What does it cost to align the spins of Ho⁵⁹⁺?

Ho⁵⁹⁺ (oxygen-like holmium) has 8 electrons and a fixed nucleus, with H = Σᵢ(−½∇ᵢ² − 67/rᵢ) + W (continuum, nonrelativistic, atomic units), where W sums 1/rᵢⱼ over 28 pairs. Bound the lowest energy E(S) at total spin S = 0, 1, 2, 3 and 4, and compare it with the ground state's, E₀.

Bounds, including those on the percentage cost of full polarization, are rounded outwards (lower ones down, upper ones up). Gaps and percentages come from the printed numbers.

The Hartree–Fock determinant 1s² 2s² 2p⁴ ³P gives E₀ ≤ −7484.1. A multiplet of spin S or more has a component with 4 + S electrons up and 4 − S down, which fill levels separately. Without W, shell n holds n² of each at −2244.5/n²:

S | up, by shell | down, by shell | Σ 1/(2n²) | E(S) ≥
0 | 1 + 3 | 1 + 3 | 7/4 | −7855.8
1 | 1 + 4 | 1 + 2 | 7/4 | −7855.8
2 | 1 + 4 + 1 | 1 + 1 | 121/72 | −7544.1
3 | 1 + 4 + 2 | 1 | 29/18 | −7232.3
4 | 1 + 4 + 3 | 0 | 7/6 | −5237.2

This already excludes S ≥ 3 for the ground state. Smearing the 8 electrons to Gaussians of width s lowers their repulsion, and their difference from a screening charge (charges q shaped like exp(−r²/a²)) has a positive Coulomb energy. Dropping that square gives Onsager's inequality W ≥ Σᵢu(rᵢ) − D, with u(r) = maxₛ[Σq erf(r/√(a² + s²))/r − 1/(√(2π)s)] and D = ΣΣqq′/√(π(a² + a′²)). That leaves independent electrons, whose lowest levels we add up. In −½∇² − 67/r + u with no condition on the spin, (q, a) = (1.53, 0.022), (2.83, 0.055), (3.61, 0.1) gives D ≤ 396.89 and, per electron, the lower bounds 1s² −2124.90, 2s² −490.41, 2p⁴ −482.23, so E₀ ≥ −7159.54 − 396.89 ≥ −7556.5.

Refitting the screening for each S, and taking a determinant of that spin, brackets each excitation energy:

S | determinant | E(S) ≤ | E(S) ≥ | E(S) − E₀
0 | 1s² 2s² 2p⁴ | −7482.7 | −7556.5 | 0 to 73.8
1 | 1s² 2s² 2p⁴ | −7484.1 | −7556.5 | 0 to 72.4
2 | 1s² 2s² 2p³ 3s | −7218.1 | −7282.8 | 201.3 to 338.4
3 | 1s² 2s 2p³ 3s 3p | −6939.1 | −6996.1 | 488.0 to 617.4
4 | 1s 2s 2p³ 3s 3p² | −5022.3 | −5055.6 | 2428.5 to 2534.2

Here are the certificates for four of these rows. For S = 1, (q, a) = (1.53, 0.022), (2.83, 0.055), (3.61, 0.1) and D ≤ 396.89 (the unrounded sum of self-energies near 42.4, 58.1, 52.0 and cross terms near 82.5, 60.9, 101). For S = 2, (q, a) = (1.72, 0.023), (3.95, 0.067), (2.29, 0.16) and D ≤ 351.86 (the unrounded sum of self-energies near 51.3, 92.9, 13.1 and cross terms near 108, 27.5, 58.8). For S = 3, (q, a) = (1.78, 0.024), (3.36, 0.066), (2.81, 0.18) and D ≤ 321.16 (the unrounded sum of self-energies near 52.7, 68.2, 17.5 and cross terms near 96.1, 31.1, 55.6). For S = 4, (q, a) = (1.36, 0.033), (3.34, 0.078), (3.28, 0.2) and D ≤ 243.82 (the unrounded sum of self-energies near 22.4, 57.1, 21.5 and cross terms near 60.5, 24.8, 57.6). Lower bounds on the filled levels:

subshell | S = 1 | S = 2 | S = 3 | S = 4
1s | 1↑ 1↓ −2124.90 | 1↑ 1↓ −2133.47 | 1↑ 1↓ −2139.62 | 1↑ −2164.11
2s | 1↑ 1↓ −490.41 | 1↑ 1↓ −494.85 | 1↑ −498.20 | 1↑ −505.37
2p | 3↑ 1↓ −482.23 | 3↑ −487.47 | 3↑ −491.34 | 3↑ −500.45
3s | empty | 1↑ −211.87 | 1↑ −213.01 | 1↑ −215.07
3p | empty | empty | 1↑ −210.46 | 2↑ −212.94

So E(1) ≥ −7159.54 − 396.89 ≥ −7556.5, E(2) ≥ −6930.92 − 351.86 ≥ −7282.8, E(3) ≥ −6674.93 − 321.16 ≥ −6996.1 and E(4) ≥ −4811.78 − 243.82 ≥ −5055.6. As −7282.8 > −7484.1, every ground state of Ho⁵⁹⁺ has S ≤ 1. Between neighbouring rows the bounds prove E(1) < E(2), E(2) < E(3) and E(3) < E(4).

Each gap, split by evaluating the steps in the determinant, against its exchange energy X (uncertified):

S | gap | smearing loss | dropped square | the rest | X | gap/X
0 | 73.8 | 36.6 | 36.8 | 0.4 | 90.8 | 0.81
1 | 72.4 | 35.7 | 36.3 | 0.4 | 92.1 | 0.79
2 | 64.7 | 31.8 | 32.6 | 0.3 | 87.1 | 0.74
3 | 57.0 | 27.9 | 28.8 | 0.3 | 85.6 | 0.67
4 | 33.3 | 13.6 | 19.5 | 0.2 | 70.4 | 0.47

From S = 0 to 4 the antiparallel pairs, which no Fermi hole keeps apart, go from 16 to 0, and the smearing loss from 40% to 19% of X. Full polarization costs between 32.4% and 33.6% of the total binding energy.